Consistent marginals for the spin-1 Heisenberg J₁–J₂–J₃ chain

Each site n ∈ ℤ has a spin Sₙ of length 1 (ħ = 1), and

H = Σₙ [Sₙ·Sₙ₊₁ + 0.5 Sₙ·Sₙ₊₂ + 1.5 Sₙ·Sₙ₊₃].

Bound the ground-state energy per site, e, by requiring a cluster's density matrix to look translation invariant.

Gaps and percentages come from the printed, rounded numbers, unless stated otherwise.

On S₁…S₄, sharing each term equally among its copies gives

K = (1/3) (S₁·S₂ + S₂·S₃ + S₃·S₄) + (1/4) (S₁·S₃ + S₂·S₄) + (3/2) S₁·S₄,

whose translates add up to H. The lowest sectors of K begin at −3.696 for total spin 0 (3 multiplets), −3.356 for 1 (6) and −2.675 for 2 (6). The lowest is a root of 36λ³ + 216λ² + 299λ − 28. So e ≥ −3.696 (bounds are verified and rounded outwards). Averaged over translations, the true state has the same reduced density matrix (marginal) on S₁S₂S₃ and S₂S₃S₄, and minimizing ⟨K⟩ under that condition raises the bound to −3.272. To see what matters, each row below requires one more operator to have the same mean on all its copies in the cluster. Each was picked for its gain and simplicity, from up to 13 tried at that step.

operator | copies' means in the previous optimal density matrix | e ≥ | part of the full gain so far | lost if only this row is dropped (from unrounded values)
Sₙ·Sₙ₊₁ | −0.35, −1.98, −0.35 | −3.301 | 93% | 9%
(Sₙ·Sₙ₊₁)² | 2.08, 2.27, 2.08 | −3.297 | 94% | 5%
{Sₙ₊₁·Sₙ, Sₙ·Sₙ₊₂} (anticommutator) | −1.98, −1.77 | −3.278 | 99% | 4%

The multipliers of these conditions add terms that cancel between translates. Rounded, they give the certificate

K′ = 0.4 S₁·S₂ + 0.15 S₂·S₃ + 0.45 S₃·S₄ + 0.25 S₁·S₃ + 0.25 S₂·S₄ + 1.5 S₁·S₄ − 0.05 (S₁·S₂)² + 0.15 (S₂·S₃)² − 0.1 (S₃·S₄)² − 0.15 {S₂·S₁, S₁·S₃} + 0.15 {S₃·S₂, S₂·S₄}.

The lowest sectors of K′ begin at −3.261 for total spin 0, −3.298 for 1 and −3.304 for 2. So e ≥ −3.304. The last row's −3.278 uses the multipliers before rounding, and the full −3.272 uses all the conditions, in separate certificates.

On S₁…S₆, equal shares give −3.2208, and equal marginals on S₁…S₅ and S₂…S₆ give −3.1688.

operator | copies' means in the previous optimal density matrix | e ≥ | part of the full gain so far
Sₙ·Sₙ₊₁ | −0.78, −0.76, −0.30, −0.76, −0.78 | −3.1688 | 100%

Rounded, the multipliers of these conditions give

K″ = 0.1 S₁·S₂ + 0.3 S₂·S₃ + 0.4 S₃·S₄ + 0.2 S₄·S₅ + 0.1 S₁·S₃ + 0.15 S₂·S₄ + 0.15 S₃·S₅ + 0.1 S₄·S₆ + 0.5 S₁·S₄ + 0.5 S₂·S₅ + 0.5 S₃·S₆.

The lowest sectors of K″ begin at −3.17151 for total spin 0, −2.965 for 1 and −2.483 for 2. So e ≥ −3.1716. The last row's −3.1688 uses the multipliers before rounding, in a separate certificate.

Matrix-product states of bond dimension χ give e ≤ −2.192 (χ = 2), −2.383 (χ = 4), −2.478 (χ = 8), −2.495 (χ = 16) and −2.507 (χ = 32). The best product state found has −2.000, so the correlation energy is about 0.507. The table's three lower bounds impose no condition, equal means for the terms of H, and equal marginals. The gap from the third to −2.507 is given relative to the correlation energy.

cluster | states | no condition | terms of H | marginals | gap | time
S₁…S₄ | 81 | −3.696 | −3.301 | −3.272 | 151% | 0.2 s
S₁…S₅ | 243 | −3.171 | −3.1688 | −3.1688 | 131% | 0.07 s
S₁…S₆ | 729 | −3.2208 | −3.1688 | −3.1688 | 131% | 0.1 s
S₁…S₇ | 2187 | −2.886 | −2.648 | −2.647 | 28% | 4 s

Hence −2.647 ≤ e ≤ −2.507. The lower bound comes from the marginals on S₁…S₇, by a separate certificate that is not printed. On S₁…S₇, operators outside H close 0.7% of the gap left at −2.648.

uncertified mean | optimum on 4 spins | on 7 | trial state
Sₙ·Sₙ₊₁ | −1.126 | −1.124 | −1.056
Sₙ·Sₙ₊₂ | 0.813 | 0.941 | 0.875
Sₙ·Sₙ₊₃ | −1.701 | −1.329 | −1.259
(Sₙ·Sₙ₊₁)² | 2.036 | 2.130 | 2.056
{Sₙ₊₁·Sₙ, Sₙ·Sₙ₊₂} | −2.008 | −2.182 | −1.982

The optimum has entropy 1.94 bits on S₁…S₄ but 3.17 on S₁S₂S₃, a drop that no translation-invariant state can have. On S₁…S₇ the drop is 0.41 bits.

With coefficient g on O = Sₙ·Sₙ₊₃, equal marginals within S₁…S₆ and freshly optimized trial states with χ ≤ 16 give:

g | e ≥ | e ≤ | product state | gap | ⟨O⟩ at the optimum | in the trial state
0.375 | −1.345 | −1.251 | −0.875 | 25% | −1.143 | −0.744
0.75 | −1.865 | −1.606 | −1.250 | 73% | −1.562 | −1.084
1.5 | −3.1688 | −2.495 | −2.000 | 136% | −1.858 | −1.250
2.25 | −4.601 | −3.454 | −2.750 | 163% | −1.943 | −1.300
3 | −6.071 | −4.439 | −3.500 | 174% | −1.971 | −1.322